# A lower bound that keeps the on-site repulsion, by freezing one spin at a time: two C–C π bonds and two C–H σ bonds of para-xylylene

para-xylylene (C₈H₈, SMILES C=C1C=CC(=C)C=C1, with its heavy atoms numbered from the left). Bond lengths in Å: C3–C4 1.34; C5–C6 1.35; C3–H11, C6–H13 1.08. We keep 8 electrons in 8 atom-centred combinations of RHF/6-31G orbitals, and freeze the other 48. They are 1 = sp(C3→H11), 2 = s(H11), 3 = sp(C6→H13), 4 = s(H13), 5 = p(C3), 6 = p(C4), 7 = p(C5), 8 = p(C6). Only the Coulomb integrals (pp|qq) and the larger exchange integrals (pq|pq) are kept, and the mean field of the others is included in h.

H = Σ h_pq E_pq + ½ Σ (pq|rs) (E_pq E_rs − δ_qr E_ps), where E_pq = a†_p↑ a_q↑ + a†_p↓ a_q↓. It is defined by these rounded integrals, in units of 10 millihartree, with h_pq = h_qp and (pq|rs) = (qp|rs) = (rs|pq). Any others are zero.
h11 = −247, h22 = −193, h33 = −246, h44 = −200, h55 = −228, h66 = −214, h77 = −208, h88 = −223, h12 = −42, h34 = −42, h56 = −16, h57 = 1, h58 = 1, h67 = −13, h68 = 1, h78 = −16
(11|11) = 82, (11|22) = 50, (11|33) = 13, (11|44) = 12, (11|55) = 61, (11|66) = 32, (11|77) = 19, (11|88) = 14, (22|22) = 82, (22|33) = 11, (22|44) = 11, (22|55) = 38, (22|66) = 23, (22|77) = 15, (22|88) = 11, (33|33) = 81, (33|44) = 50, (33|55) = 14, (33|66) = 20, (33|77) = 31, (33|88) = 59, (44|44) = 82, (44|55) = 13, (44|66) = 19, (44|77) = 23, (44|88) = 37, (55|55) = 60, (55|66) = 33, (55|77) = 20, (55|88) = 14, (66|66) = 61, (66|77) = 31, (66|88) = 20, (77|77) = 62, (77|88) = 33, (88|88) = 57
(15|15) = 7, (38|38) = 7

Proved bounds are rounded outwards, gaps and percentages come from the printed bounds, and a number after “at most” is rounded up. Means, estimates and other approximate numbers below are rounded one at a time, so a list of them can miss its exact total in the last digit, and one that shows as zero may just be small.

The aim is to bound the lowest energy E of 8 electrons from below, by an argument whose matrices have only one row for each orbital. Write n1 = E_11, T12 = E_12 + E_21 and so on, and |A|² = A†A.

## A trial state

For an upper bound use a Gutzwiller state ψ. Start from the determinant with these molecular orbitals, given as unnormalized combinations of orbitals 1 to 8:
two electrons in each of (20, 17, 0, 0, 0, 0, 0, 0), (0, 0, 20, 17, 0, 0, 0, 0), (0, 0, 0, 0, 20, 15, 3, −2) and (0, 0, 0, 0, −2, 3, 14, 20)
Expand it in occupations of the original orbitals, and multiply each term by g_p for every doubly occupied p, with g = (0.8, 0.85, 0.8, 0.85, 0.5, 0.9, 0.9, 0.5).
Summing exactly over its 576 determinants gives, for the occupations and the main hops,
⟨n1⟩ ≈ 1.11, ⟨n2⟩ ≈ 0.89, ⟨n3⟩ ≈ 1.11, ⟨n4⟩ ≈ 0.89, ⟨n5⟩ ≈ 1.01, ⟨n6⟩ ≈ 1.00, ⟨n7⟩ ≈ 0.95, ⟨n8⟩ ≈ 1.05, ⟨T12⟩ ≈ 1.95, ⟨T15⟩ ≈ 0.00, ⟨T34⟩ ≈ 1.95, ⟨T38⟩ ≈ 0.00, ⟨T56⟩ ≈ 1.77, ⟨T67⟩ ≈ 0.59, ⟨T78⟩ ≈ 1.77
The one-electron part of H has the mean −1999.28 and the repulsion 772.43, both rounded up, so E ≤ −1226.85.

## Dropping the fluctuations

Measure the charges from round values near their means, δn = n − (1.1, 0.9, 1.1, 0.9, 1, 1, 1, 1), and let W = ½ Σ (pp|qq) δn_p δn_q, summed over all p and q. Each exchange integral contributes ½ (pq|pq)(T_pq² − n_p − n_q) to H. Centre its square in the same way, and let
X = 3.5 T15² + 3.5 T38²
Then
H − W − X = −1018.545 − 5.2 n1 + 3.8 n2 − 7.7 n3 + 2.9 n4 − 6.1 n5 − 4.5 n6 − 3.8 n7 − 7.5 n8 − 42 T12 − 42 T34 − 16 T56 + T57 + T58 − 13 T67 + T68 − 16 T78
Call the matrix of this one-electron operator F. Its eigenvalues, rounded down and checked exactly, are −44.74, −42.95, −27.53, −18.42, 4.57, 19.45, 39.93 and 41.54. The Coulomb matrix (pp|qq) is positive definite, so dropping W and X and filling the lowest levels gives Onsager's bound, E ≥ −1018.545 − 2·44.74 − 2·42.95 − 2·27.53 − 2·18.42 = −1285.825.

That is about 58.98 below the upper bound, and ⟨W⟩ in ψ accounts for 43.89 of it, because hopping keeps the charges fluctuating:
⟨δn1²⟩ ≈ 0.40, ⟨δn2²⟩ ≈ 0.40, ⟨δn3²⟩ ≈ 0.40, ⟨δn4²⟩ ≈ 0.40, ⟨δn5²⟩ ≈ 0.31, ⟨δn6²⟩ ≈ 0.34, ⟨δn7²⟩ ≈ 0.34, ⟨δn8²⟩ ≈ 0.32

## How much on-site repulsion can be kept

The next argument can handle on-site terms ½ u_p δn_p², so take as much of them out of W as leaves the rest a sum of squares. Then Σ u_p c_p² can't exceed Σ (pp|qq) c_p c_q for any charges c that add up to zero. The tightest limits from moving one charge between two orbitals, along with the tightest for each orbital, are
u1 + u2 ≤ 64, u1 + u5 ≤ 20, u3 + u4 ≤ 63, u3 + u8 ≤ 20, u5 + u6 ≤ 55, u6 + u7 ≤ 61, u7 + u8 ≤ 53
W is smallest on a pattern of charges near c = (−1, 0, −3, 0, 1, 0, −1, 4), which gives the limit u1 + 9 u3 + u5 + u7 + 16 u8 ≤ 221.
Each unit of u_p gains about ½ ⟨δn_p²⟩, and the estimates here use unrounded values. Equal values can go up to about 7.8, for an estimated gain of 11.3. By this estimate, it is better to spend where the fluctuation is largest for its coefficient in these limits. Within the limits from every possible c, we maximize a weighted sum of the √(u_p + ū), where ū is the limit for equal values. We try weighting by the fluctuations, and then by how fast each u_p raises the next argument's bound, and keep the u with the higher bound. Tuning numerically gives
u = (6, 44, 6, 44, 6, 24, 22, 5), with an estimated gain of 29.6.
With these values, the rest of W is smallest on a pattern of charges near c = (−2, 1, 2, −1, 2, −1, 1, −2), which gives the limit 4 u1 + u2 + 4 u3 + u4 + 4 u5 + u6 + u7 + 4 u8 ≤ 235.
The δn add up to zero, so eliminate δn8 from W′ = W − ½ Σ u_p δn_p² and complete the square in each of the others in turn. The weights are about 50, 4.4, 4.1, 2.3, 1.6, 2.9 and 1.2, all positive, so W′ ≥ 0, and dropping it leaves a Hubbard model.

## Freezing one spin at a time

Let z_p = n_p − 1 and s_pσ = 2 a†_pσ a_pσ − 1, which is ±1. Then ½ u_p z_p² = Δ_p (1 + s_p↑ s_p↓), with Δ = u/4. Following Langer and Mattis, give half of this interaction to each spin. The up electrons then move in a potential ±Δ_p that the down electrons set:
K↑ = Σ M_pq (a†_p↑ a_q↑ − ½ δ_pq), with M_pq = f_pq + δ_pq Δ_p s_p↓,
and likewise for K↓. Off the diagonal, f = F. On it, f_pp = F_pp − u_p z̄_p − μ − v_p, where z̄ = z − δn is roughly the mean of z, and μ is a chemical potential, which is tuned, and usually puts zero between the filled and empty eigenvalues of f, or near a half-filled one. The terms v_p z_p are held back to cancel ones that the squares will produce, so v is adjusted to match those, both before and after the squares are rounded. Take
Δ = (1.5, 11, 1.5, 11, 1.5, 6, 5.5, 1.25)
z̄ = (0.1, −0.1, 0.1, −0.1, 0, 0, 0, 0)
μ = −6
v = (−0.3, 1.2, −0.2, 1.8, 0, 0.1, 0.1, −0.1)
Then f has the diagonal (0.5, 13, −2.1, 11.5, −0.1, 1.4, 2.1, −1.4). The constant gains tr F + Σ Δ + ½ Σ u z̄² + μ Σ z, and becomes −1018.545 − 28.1 + 39.25 + 0.5 = −1006.895. So
H ≥ K↑ + K↓ − 1006.895 − 0.3 z1 + 1.2 z2 − 0.2 z3 + 1.8 z4 + 0.1 z6 + 0.1 z7 − 0.1 z8

For two vectors χ and φ, let C = Σ χ_p a_p↑ and B = Σ (Mφ)_p a_p↑. The s_p↓ commute with every a_q↑, so B†B + BB† is just |Mφ|², and the terms with six fermion operators cancel between these two squares:
|wC + B|² + |wC† − B†|² = w² |χ|² + |Mφ|² + w ([C†, B] + [B†, C])
If the χ and φ run over dual bases, the commutators add up to 4K↑. Since s² = 1, |Mφ|² = φ·Qφ + 2 Σ Δ_p φ_p (fφ)_p s_p↓, where Q = f² + Δ². So, dividing by 4w and adding the two spins,
K↑ + K↓ ≥ −Σ (w |χ|² + φ·Qφ/w)/2 − Σ r_p z_p, with r_p = Δ_p Σ φ_p (fφ)_p/w,
where the unlabelled sums run over the basis, and each member has its own w > 0. Call the first sum the cost. The lower triangle of Q, rounded, is
1: 1767
2: −567, 2054
3: 0, 0, 1771
4: 0, 0, −395, 2017
5: 0, 0, 0, 0, 260
6: 0, 0, 0, 0, −33, 464
7: 0, 0, 0, 0, 194, −78, 461
8: 0, 0, 0, 0, −34, 192, −23, 262

## Choosing the basis

The simplest choice makes χ = φ each orbital in turn, with w = √Q_pp. The cost is then about 42.0 + 45.3 + 42.1 + 44.9 + 16.1 + 21.5 + 21.5 + 16.2 = 249.6, which would give about −1256.5 if the terms in z still cancelled. That wastes the off-diagonal part of Q. Replacing the basis vector φ⁽ᵏ⁾ by φ⁽ᵏ⁾ − x φ⁽ʲ⁾, and χ⁽ʲ⁾ by χ⁽ʲ⁾ + x χ⁽ᵏ⁾, keeps the bases dual. To second order it is best at x = Q_jk/(w_j (w_j + w_k)), where it gains Q_jk²/(2 w_j w_k (w_j + w_k)). These are the pairs with a Q_jk that is not rounded to zero, or the twelve largest if there are more, worked out from the unrounded Q.

| j, k | x | estimated gain |
| --- | --- | --- |
| 1, 2 | −0.15 | 0.97 |
| 3, 4 | −0.11 | 0.47 |
| 5, 6 | −0.05 | 0.04 |
| 5, 7 | 0.32 | 1.45 |
| 5, 8 | −0.06 | 0.07 |
| 6, 7 | −0.08 | 0.15 |
| 6, 8 | 0.24 | 1.40 |
| 7, 8 | −0.03 | 0.02 |

No basis can bring the cost below the trace of √Q, which is about 244.8. That is reached when Σ w χχᵀ = √Q, so take the χ from completing squares in √Q, which to first order gives the x above. We choose the basis before the last adjustment of v, and so with a Q slightly different from the one shown. The dual vectors φ form a triangular matrix. Round it to one decimal, move entries below its diagonal by 0.1 where that lowers the cost, and drop those that gain almost nothing. The χ are then the exact duals of the φ, and are shown rounded. Each w is near √(φ·Qφ/|χ|²), and each cost (w |χ|² + φ·Qφ/w)/2 is rounded up.

| φ | χ | φ·Qφ | w | cost |
| --- | --- | --- | --- | --- |
| (1, 0, 0, 0, 0, 0, 0, 0) | (1, −0.2, 0, 0, 0, 0, 0, 0) | 1767 | 41 | 42.87 |
| (0.2, 1, 0, 0, 0, 0, 0, 0) | (0, 1, 0, 0, 0, 0, 0, 0) | 1898 | 44 | 43.57 |
| (0, 0, 1, 0, 0, 0, 0, 0) | (0, 0, 1, −0.1, 0, 0, 0, 0) | 1770.7 | 42 | 42.29 |
| (0, 0, 0.1, 1, 0, 0, 0, 0) | (0, 0, 0, 1, 0, 0, 0, 0) | 1956 | 44 | 44.23 |
| (0, 0, 0, 0, 1, 0, 0, 0) | (0, 0, 0, 0, 1, 0, 0.3, 0) | 260.3 | 15 | 16.86 |
| (0, 0, 0, 0, 0, 1, 0, 0) | (0, 0, 0, 0, 0, 1, −0.1, 0.3) | 464 | 21 | 22.6 |
| (0, 0, 0, 0, −0.3, 0.1, 1, 0) | (0, 0, 0, 0, 0, 0, 1, 0) | 359 | 19 | 18.95 |
| (0, 0, 0, 0, 0, −0.3, 0, 1) | (0, 0, 0, 0, 0, 0, 0, 1) | 188 | 14 | 13.72 |

They give r ≈ (−0.267, 1.150, −0.219, 1.825, 0.004, 0.071, 0.145, −0.152). Since |z_p| ≤ 1, what is left of Σ (v_p − r_p) z_p is at least −0.26. Hence
E ≥ −1006.895 − 42.87 − 43.57 − 42.29 − 44.23 − 16.86 − 22.6 − 18.95 − 13.72 − 0.26 = −1252.245
which closes 57% of the gap between Onsager's bound and the upper bound.

## Where the slack is

The lower bound is at most 25.40 below the upper bound. Evaluating each nonnegative part in ψ shows where that slack lies.

| part | slack |
| --- | --- |
| W′, the repulsion that was dropped | 14.29 |
| X, the exchange squares | 6.98 |
| the squares of the first row | 0.62 |
| the squares of the second row | 0.14 |
| the squares of the third row | 0.53 |
| the squares of the fourth row | 0.13 |
| the squares of the fifth row | 0.70 |
| the squares of the sixth row | 0.43 |
| the squares of the seventh row | 0.45 |
| the squares of the eighth row | 0.83 |
| rounding, and the leftover terms in z | 0.30 |

## Result

So, rounding outwards, −1252.25 ≤ E ≤ −1226.85 is proved for this Hamiltonian. The window is 25.40 wide (about 254 millihartree). Diagonalizing in floating point gives E ≈ −1227.63, which isn't part of the proof.

# The same method for two C–C π bonds and two C–H σ bonds of para-xylylene with its C6–H13 and C6–H14 bonds stretched to 1.25 Å

para-xylylene (C₈H₈, SMILES C=C1C=CC(=C)C=C1, with its heavy atoms numbered from the left), with its C6–H13 and C6–H14 bonds stretched from 1.08 to 1.25 Å. Bond lengths in Å: C3–C4 1.34; C5–C6 1.35; C3–H11 1.08. We keep 8 electrons in 8 atom-centred combinations of RHF/6-31G orbitals, and freeze the other 48. They are 1 = sp(C3→H11), 2 = s(H11), 3 = sp(C6→H13), 4 = s(H13), 5 = p(C3), 6 = p(C4), 7 = p(C5), 8 = p(C6). Only the Coulomb integrals (pp|qq) and the larger exchange integrals (pq|pq) are kept, and the mean field of the others is included in h.

H = Σ h_pq E_pq + ½ Σ (pq|rs) (E_pq E_rs − δ_qr E_ps), where E_pq = a†_p↑ a_q↑ + a†_p↓ a_q↓. It is defined by these rounded integrals, in units of 10 millihartree, with h_pq = h_qp and (pq|rs) = (qp|rs) = (rs|pq). Any others are zero.
h11 = −247, h22 = −193, h33 = −241, h44 = −196, h55 = −228, h66 = −214, h77 = −207, h88 = −219, h12 = −42, h34 = −33, h56 = −16, h57 = 1, h58 = 1, h67 = −13, h68 = 1, h78 = −16
(11|11) = 82, (11|22) = 50, (11|33) = 13, (11|44) = 12, (11|55) = 61, (11|66) = 32, (11|77) = 19, (11|88) = 14, (22|22) = 82, (22|33) = 11, (22|44) = 11, (22|55) = 38, (22|66) = 23, (22|77) = 15, (22|88) = 11, (33|33) = 78, (33|44) = 46, (33|55) = 14, (33|66) = 20, (33|77) = 31, (33|88) = 58, (44|44) = 78, (44|55) = 12, (44|66) = 18, (44|77) = 22, (44|88) = 34, (55|55) = 60, (55|66) = 33, (55|77) = 20, (55|88) = 14, (66|66) = 61, (66|77) = 31, (66|88) = 20, (77|77) = 62, (77|88) = 33, (88|88) = 57
(15|15) = 7, (38|38) = 6

The aim is to bound the lowest energy E of 8 electrons from below, by an argument whose matrices have only one row for each orbital.

## A trial state

For an upper bound use a Gutzwiller state ψ. Start from the determinant with these molecular orbitals, given as unnormalized combinations of orbitals 1 to 8:
two electrons in each of (20, 17, 0, 0, 0, 0, 0, 0), (0, 0, 10, 9, 0, 0, 0, 0), (0, 0, 0, 0, 20, 15, 3, −2) and (0, 0, 0, 0, −2, 3, 14, 20)
Expand it in occupations of the original orbitals, and multiply each term by g_p for every doubly occupied p, with g = (0.8, 0.85, 0.8, 0.8, 0.5, 0.9, 0.9, 0.5).
Summing exactly over its 576 determinants gives, for the occupations and the main hops,
⟨n1⟩ ≈ 1.11, ⟨n2⟩ ≈ 0.89, ⟨n3⟩ ≈ 1.08, ⟨n4⟩ ≈ 0.92, ⟨n5⟩ ≈ 1.01, ⟨n6⟩ ≈ 1.00, ⟨n7⟩ ≈ 0.95, ⟨n8⟩ ≈ 1.05, ⟨T12⟩ ≈ 1.95, ⟨T15⟩ ≈ 0.00, ⟨T34⟩ ≈ 1.95, ⟨T38⟩ ≈ 0.00, ⟨T56⟩ ≈ 1.77, ⟨T67⟩ ≈ 0.59, ⟨T78⟩ ≈ 1.77
The one-electron part of H has the mean −1966.109 and the repulsion 761.227, both rounded up, so E ≤ −1204.88.

## Dropping the fluctuations

Measure the charges from round values near their means, δn = n − (1.1, 0.9, 1.1, 0.9, 1, 1, 1, 1), and let W = ½ Σ (pp|qq) δn_p δn_q, summed over all p and q. Each exchange integral contributes ½ (pq|pq)(T_pq² − n_p − n_q) to H. Centre its square in the same way, and let
X = 3.5 T15² + 3 T38²
Then
H − W − X = −1004.65 − 5.2 n1 + 3.8 n2 − 8.6 n3 − 5.1 n4 − 7 n5 − 5.4 n6 − 3.7 n7 − 6.8 n8 − 42 T12 − 33 T34 − 16 T56 + T57 + T58 − 13 T67 + T68 − 16 T78
Its eigenvalues, rounded down and checked exactly, are −42.95, −39.9, −27.85, −18.58, 4.35, 19.15, 26.19 and 41.54. The Coulomb matrix (pp|qq) is positive definite, so dropping W and X and filling the lowest levels gives Onsager's bound, E ≥ −1004.65 − 2·42.95 − 2·39.9 − 2·27.85 − 2·18.58 = −1263.21.

That is about 58.33 below the upper bound, and ⟨W⟩ in ψ accounts for 43.66 of it, because hopping keeps the charges fluctuating:
⟨δn1²⟩ ≈ 0.40, ⟨δn2²⟩ ≈ 0.40, ⟨δn3²⟩ ≈ 0.39, ⟨δn4²⟩ ≈ 0.39, ⟨δn5²⟩ ≈ 0.31, ⟨δn6²⟩ ≈ 0.34, ⟨δn7²⟩ ≈ 0.34, ⟨δn8²⟩ ≈ 0.32

## How much on-site repulsion can be kept

The next argument can handle on-site terms ½ u_p δn_p², so take as much of them out of W as leaves the rest a sum of squares. Then Σ u_p c_p² can't exceed Σ (pp|qq) c_p c_q for any charges c that add up to zero. The tightest limits from moving one charge between two orbitals, along with the tightest for each orbital, are
u1 + u2 ≤ 64, u1 + u5 ≤ 20, u3 + u4 ≤ 64, u3 + u8 ≤ 19, u5 + u6 ≤ 55, u6 + u7 ≤ 61, u7 + u8 ≤ 53
W is smallest on a pattern of charges near c = (−1, 0, −3, 0, 1, 0, −1, 4), which gives the limit u1 + 9 u3 + u5 + u7 + 16 u8 ≤ 218.
Equal values can go up to about 7.6, for an estimated gain of 10.9. Tuning numerically gives
u = (7, 43, 6, 44, 5, 25, 23, 3), with an estimated gain of 29.1.
With these values, the rest of W is smallest on a pattern of charges near c = (−2, 1, 1, −1, 2, −1, 1, −1), which gives the limit 4 u1 + u2 + u3 + u4 + 4 u5 + u6 + u7 + u8 ≤ 202.
The δn add up to zero, so eliminate δn8 from W′ = W − ½ Σ u_p δn_p² and complete the square in each of the others in turn. The weights are about 51, 4.6, 4.9, 2.4, 2.1, 2.6 and 1.4, all positive, so W′ ≥ 0, and dropping it leaves a Hubbard model.

## Freezing one spin at a time

Take
Δ = (1.75, 10.75, 1.5, 11, 1.25, 6.25, 5.75, 0.75)
z̄ = (0.1, −0.1, 0.1, −0.1, 0, 0, 0, 0)
μ = −7
v = (−0.3, 1.3, −0.1, 1.5, 0, 0.1, 0.4, 0)
Then f has the diagonal (1.4, 13.8, −2.1, 4.8, 0, 1.5, 2.9, 0.2). The constant gains tr F + Σ Δ + ½ Σ u z̄² + μ Σ z, and becomes −1004.65 − 38 + 39 + 0.5 = −1003.15. So
H ≥ K↑ + K↓ − 1003.15 − 0.3 z1 + 1.3 z2 − 0.1 z3 + 1.5 z4 + 0.1 z6 + 0.4 z7

The lower triangle of Q, rounded, is
1: 1769
2: −638, 2070
3: 0, 0, 1096
4: 0, 0, −89, 1233
5: 0, 0, 0, 0, 260
6: 0, 0, 0, 0, −36, 467
7: 0, 0, 0, 0, 195, −89, 467
8: 0, 0, 0, 0, −32, 194, −62, 259

## Choosing the basis

The simplest choice makes χ = φ each orbital in turn, with w = √Q_pp. The cost is then about 42.1 + 45.5 + 33.1 + 35.1 + 16.1 + 21.6 + 21.6 + 16.1 = 231.2, which would give about −1234.4 if the terms in z still cancelled. That wastes the off-diagonal part of Q. These are the pairs with a Q_jk that is not rounded to zero, or the twelve largest if there are more, worked out from the unrounded Q.

| j, k | x | estimated gain |
| --- | --- | --- |
| 1, 2 | −0.17 | 1.22 |
| 3, 4 | −0.04 | 0.05 |
| 5, 6 | −0.06 | 0.05 |
| 5, 7 | 0.32 | 1.45 |
| 5, 8 | −0.06 | 0.06 |
| 6, 7 | −0.10 | 0.20 |
| 6, 8 | 0.24 | 1.43 |
| 7, 8 | −0.08 | 0.14 |

No basis can bring the cost below the trace of √Q, which is about 226.4. That is reached when Σ w χχᵀ = √Q, so take the χ from completing squares in √Q, which to first order gives the x above.

| φ | χ | φ·Qφ | w | cost |
| --- | --- | --- | --- | --- |
| (1, 0, 0, 0, 0, 0, 0, 0) | (1, −0.2, 0, 0, 0, 0, 0, 0) | 1769 | 41 | 42.9 |
| (0.2, 1, 0, 0, 0, 0, 0, 0) | (0, 1, 0, 0, 0, 0, 0, 0) | 1885.4 | 43 | 43.43 |
| (0, 0, 1, 0, 0, 0, 0, 0) | (0, 0, 1, 0, 0, 0, 0, 0) | 1096 | 33 | 33.11 |
| (0, 0, 0, 1, 0, 0, 0, 0) | (0, 0, 0, 1, 0, 0, 0, 0) | 1233 | 35 | 35.12 |
| (0, 0, 0, 0, 1, 0, 0, 0) | (0, 0, 0, 0, 1, 0, 0.4, 0) | 259.6 | 15 | 17.36 |
| (0, 0, 0, 0, 0, 1, 0, 0) | (0, 0, 0, 0, 0, 1, −0.1, 0.3) | 467.3 | 21 | 22.68 |
| (0, 0, 0, 0, −0.4, 0.1, 1, 0) | (0, 0, 0, 0, 0, 0, 1, 0) | 343 | 19 | 18.53 |
| (0, 0, 0, 0, 0, −0.3, 0, 1) | (0, 0, 0, 0, 0, 0, 0, 1) | 184.4 | 14 | 13.59 |

They give r ≈ (−0.28, 1.35, −0.10, 1.51, 0.02, 0.16, 0.36, −0.01). Since |z_p| ≤ 1, what is left of Σ (v_p − r_p) z_p is at least −0.21. Hence
E ≥ −1003.15 − 42.9 − 43.43 − 33.11 − 35.12 − 17.36 − 22.68 − 18.53 − 13.59 − 0.21 = −1230.08
which closes 57% of the gap between Onsager's bound and the upper bound.

## Where the slack is

The lower bound is at most 25.20 below the upper bound.

| part | slack |
| --- | --- |
| W′, the repulsion that was dropped | 14.52 |
| X, the exchange squares | 6.49 |
| the squares of the first row | 0.52 |
| the squares of the second row | 0.11 |
| the squares of the third row | 0.51 |
| the squares of the fourth row | 0.20 |
| the squares of the fifth row | 0.91 |
| the squares of the sixth row | 0.43 |
| the squares of the seventh row | 0.29 |
| the squares of the eighth row | 0.96 |
| rounding, and the leftover terms in z | 0.26 |

## Result

So −1230.08 ≤ E ≤ −1204.88 is proved for this Hamiltonian. The window is 25.20 wide (about 252 millihartree). Diagonalizing in floating point gives E ≈ −1205.65, which isn't part of the proof.

# The same method for two C–C π bonds and two C–H σ bonds of para-xylylene with its C6–H13 and C6–H14 bonds stretched to 1.45 Å

para-xylylene (C₈H₈, SMILES C=C1C=CC(=C)C=C1, with its heavy atoms numbered from the left), with its C6–H13 and C6–H14 bonds stretched from 1.08 to 1.45 Å. Bond lengths in Å: C3–C4 1.34; C5–C6 1.35; C3–H11 1.08. We keep 8 electrons in 8 atom-centred combinations of RHF/6-31G orbitals, and freeze the other 48. They are 1 = sp(C3→H11), 2 = s(H11), 3 = sp(C6→H13), 4 = s(H13), 5 = p(C3), 6 = p(C4), 7 = p(C5), 8 = p(C6). Only the Coulomb integrals (pp|qq) and the larger exchange integrals (pq|pq) are kept, and the mean field of the others is included in h.

H = Σ h_pq E_pq + ½ Σ (pq|rs) (E_pq E_rs − δ_qr E_ps), where E_pq = a†_p↑ a_q↑ + a†_p↓ a_q↓. It is defined by these rounded integrals, in units of 10 millihartree, with h_pq = h_qp and (pq|rs) = (qp|rs) = (rs|pq). Any others are zero.
h11 = −247, h22 = −193, h33 = −236, h44 = −190, h55 = −228, h66 = −214, h77 = −206, h88 = −215, h12 = −42, h34 = −24, h56 = −16, h57 = 1, h58 = 1, h67 = −13, h68 = 1, h78 = −16
(11|11) = 82, (11|22) = 50, (11|33) = 13, (11|44) = 12, (11|55) = 61, (11|66) = 32, (11|77) = 19, (11|88) = 14, (22|22) = 82, (22|33) = 11, (22|44) = 11, (22|55) = 38, (22|66) = 23, (22|77) = 15, (22|88) = 11, (33|33) = 74, (33|44) = 41, (33|55) = 14, (33|66) = 20, (33|77) = 31, (33|88) = 57, (44|44) = 73, (44|55) = 12, (44|66) = 18, (44|77) = 21, (44|88) = 31, (55|55) = 60, (55|66) = 33, (55|77) = 20, (55|88) = 14, (66|66) = 61, (66|77) = 31, (66|88) = 20, (77|77) = 62, (77|88) = 33, (88|88) = 58
(15|15) = 7, (38|38) = 6

The aim is to bound the lowest energy E of 8 electrons from below, by an argument whose matrices have only one row for each orbital.

## A trial state

For an upper bound use a Gutzwiller state ψ. Start from the determinant with these molecular orbitals, given as unnormalized combinations of orbitals 1 to 8:
two electrons in each of (20, 17, 0, 0, 0, 0, 0, 0), (0, 0, 10, 9, 0, 0, 0, 0), (0, 0, 0, 0, 20, 15, 3, −2) and (0, 0, 0, 0, −2, 3, 14, 20)
Expand it in occupations of the original orbitals, and multiply each term by g_p for every doubly occupied p, with g = (0.8, 0.85, 0.7, 0.7, 0.5, 0.9, 0.9, 0.5).
Summing exactly over its 576 determinants gives, for the occupations and the main hops,
⟨n1⟩ ≈ 1.11, ⟨n2⟩ ≈ 0.89, ⟨n3⟩ ≈ 1.07, ⟨n4⟩ ≈ 0.93, ⟨n5⟩ ≈ 1.01, ⟨n6⟩ ≈ 1.00, ⟨n7⟩ ≈ 0.95, ⟨n8⟩ ≈ 1.05, ⟨T12⟩ ≈ 1.95, ⟨T15⟩ ≈ 0.00, ⟨T34⟩ ≈ 1.88, ⟨T38⟩ ≈ 0.00, ⟨T56⟩ ≈ 1.77, ⟨T67⟩ ≈ 0.59, ⟨T78⟩ ≈ 1.77
The one-electron part of H has the mean −1930.298 and the repulsion 749.252, both rounded up, so E ≤ −1181.04.

## Dropping the fluctuations

Measure the charges from round values near their means, δn = n − (1.1, 0.9, 1.1, 0.9, 1, 1, 1, 1), and let W = ½ Σ (pp|qq) δn_p δn_q, summed over all p and q. Each exchange integral contributes ½ (pq|pq)(T_pq² − n_p − n_q) to H. Centre its square in the same way, and let
X = 3.5 T15² + 3 T38²
Then
H − W − X = −991.055 − 5.2 n1 + 3.8 n2 − 11.5 n3 − 10.6 n4 − 7 n5 − 5.4 n6 − 3.6 n7 − 6.1 n8 − 42 T12 − 24 T34 − 16 T56 + T57 + T58 − 13 T67 + T68 − 16 T78
Its eigenvalues, rounded down and checked exactly, are −42.95, −35.06, −27.72, −18.29, 4.59, 12.95, 19.3 and 41.54. The Coulomb matrix (pp|qq) is positive definite, so dropping W and X and filling the lowest levels gives Onsager's bound, E ≥ −991.055 − 2·42.95 − 2·35.06 − 2·27.72 − 2·18.29 = −1239.095.

That is about 58.06 below the upper bound, and ⟨W⟩ in ψ accounts for 42.08 of it, because hopping keeps the charges fluctuating:
⟨δn1²⟩ ≈ 0.40, ⟨δn2²⟩ ≈ 0.40, ⟨δn3²⟩ ≈ 0.33, ⟨δn4²⟩ ≈ 0.33, ⟨δn5²⟩ ≈ 0.31, ⟨δn6²⟩ ≈ 0.34, ⟨δn7²⟩ ≈ 0.34, ⟨δn8²⟩ ≈ 0.32

## How much on-site repulsion can be kept

The next argument can handle on-site terms ½ u_p δn_p², so take as much of them out of W as leaves the rest a sum of squares. Then Σ u_p c_p² can't exceed Σ (pp|qq) c_p c_q for any charges c that add up to zero. The tightest limits from moving one charge between two orbitals, along with the tightest for each orbital, are
u1 + u2 ≤ 64, u1 + u5 ≤ 20, u3 + u4 ≤ 65, u3 + u8 ≤ 18, u5 + u6 ≤ 55, u6 + u7 ≤ 61, u7 + u8 ≤ 54
W is smallest on a pattern of charges near c = (−1, 0, −3, 0, 1, 0, −1, 4), which gives the limit u1 + 9 u3 + u5 + u7 + 16 u8 ≤ 222.
Equal values can go up to about 7.6, for an estimated gain of 10.5. Tuning numerically gives
u = (7, 43, 5, 44, 5, 25, 24, 4), with an estimated gain of 27.8.
With these values, the rest of W is smallest on a pattern of charges near c = (−3, 2, 1, −1, 3, −3, 2, −1), which gives the limit 9 u1 + 4 u2 + u3 + u4 + 9 u5 + 9 u6 + 4 u7 + u8 ≤ 676.
The δn add up to zero, so eliminate δn8 from W′ = W − ½ Σ u_p δn_p² and complete the square in each of the others in turn. The weights are about 51, 4.6, 4.4, 2.6, 1.9, 2.5 and 1.0, all positive, so W′ ≥ 0, and dropping it leaves a Hubbard model.

## Freezing one spin at a time

Take
Δ = (1.75, 10.75, 1.25, 11, 1.25, 6.25, 6, 1)
z̄ = (0.1, −0.1, 0.1, −0.1, 0, 0, 0, 0)
μ = −8
v = (−0.2, 1.5, −0.1, 1.2, 0, 0.1, 0.2, 0)
Then f has the diagonal (2.3, 14.6, −3.9, 0.6, 1, 2.5, 4.2, 1.9). The constant gains tr F + Σ Δ + ½ Σ u z̄² + μ Σ z, and becomes −991.055 − 45.6 + 39.25 + 0.495 = −996.91. So
H ≥ K↑ + K↓ − 996.91 − 0.2 z1 + 1.5 z2 − 0.1 z3 + 1.2 z4 + 0.1 z6 + 0.2 z7

The lower triangle of Q, rounded, is
1: 1772
2: −710, 2093
3: 0, 0, 593
4: 0, 0, 79, 697
5: 0, 0, 0, 0, 261
6: 0, 0, 0, 0, −68, 471
7: 0, 0, 0, 0, 197, −119, 480
8: 0, 0, 0, 0, −29, 196, −110, 263

## Choosing the basis

The simplest choice makes χ = φ each orbital in turn, with w = √Q_pp. The cost is then about 42.1 + 45.7 + 24.3 + 26.4 + 16.1 + 21.7 + 21.9 + 16.2 = 214.4, which would give about −1211.3 if the terms in z still cancelled. That wastes the off-diagonal part of Q. These are the pairs with a Q_jk that is not rounded to zero, or the twelve largest if there are more, worked out from the unrounded Q.

| j, k | x | estimated gain |
| --- | --- | --- |
| 1, 2 | −0.19 | 1.49 |
| 3, 4 | 0.06 | 0.10 |
| 5, 6 | −0.11 | 0.17 |
| 5, 7 | 0.32 | 1.45 |
| 5, 8 | −0.06 | 0.05 |
| 6, 7 | −0.13 | 0.34 |
| 6, 8 | 0.24 | 1.45 |
| 7, 8 | −0.13 | 0.44 |

No basis can bring the cost below the trace of √Q, which is about 209.0. That is reached when Σ w χχᵀ = √Q, so take the χ from completing squares in √Q, which to first order gives the x above.

| φ | χ | φ·Qφ | w | cost |
| --- | --- | --- | --- | --- |
| (1, 0, 0, 0, 0, 0, 0, 0) | (1, −0.2, 0, 0, 0, 0, 0, 0) | 1772.4 | 41 | 42.94 |
| (0.2, 1, 0, 0, 0, 0, 0, 0) | (0, 1, 0, 0, 0, 0, 0, 0) | 1879.7 | 43 | 43.36 |
| (0, 0, 1, 0, 0, 0, 0, 0) | (0, 0, 1, 0.1, 0, 0, 0, 0) | 592.8 | 24 | 24.47 |
| (0, 0, −0.1, 1, 0, 0, 0, 0) | (0, 0, 0, 1, 0, 0, 0, 0) | 687.45 | 26 | 26.23 |
| (0, 0, 0, 0, 1, 0, 0, 0) | (0, 0, 0, 0, 1, −0.1, 0.31, −0.051) | 260.6 | 15 | 17.01 |
| (0, 0, 0, 0, 0.1, 1, 0, 0) | (0, 0, 0, 0, 0, 1, −0.1, 0.21) | 460 | 21 | 22.03 |
| (0, 0, 0, 0, −0.3, 0.1, 1, 0) | (0, 0, 0, 0, 0, 0, 1, −0.1) | 369.7 | 19 | 19.33 |
| (0, 0, 0, 0, 0, −0.2, 0.1, 1) | (0, 0, 0, 0, 0, 0, 0, 1) | 190.5 | 14 | 13.81 |

They give r ≈ (−0.2399, 1.5500, −0.0896, 1.2692, 0.0065, 0.0778, 0.2648, 0.0071). Since |z_p| ≤ 1, what is left of Σ (v_p − r_p) z_p is at least −0.28. Hence
E ≥ −996.91 − 42.94 − 43.36 − 24.47 − 26.23 − 17.01 − 22.03 − 19.33 − 13.81 − 0.28 = −1206.37
which closes 56% of the gap between Onsager's bound and the upper bound.

## Where the slack is

The lower bound is at most 25.33 below the upper bound.

| part | slack |
| --- | --- |
| W′, the repulsion that was dropped | 14.25 |
| X, the exchange squares | 6.49 |
| the squares of the first row | 0.49 |
| the squares of the second row | 0.11 |
| the squares of the third row | 1.07 |
| the squares of the fourth row | 0.12 |
| the squares of the fifth row | 0.77 |
| the squares of the sixth row | 0.54 |
| the squares of the seventh row | 0.43 |
| the squares of the eighth row | 0.72 |
| rounding, and the leftover terms in z | 0.34 |

## Result

So −1206.37 ≤ E ≤ −1181.04 is proved for this Hamiltonian. The window is 25.33 wide (about 253 millihartree). Diagonalizing in floating point gives E ≈ −1181.92, which isn't part of the proof.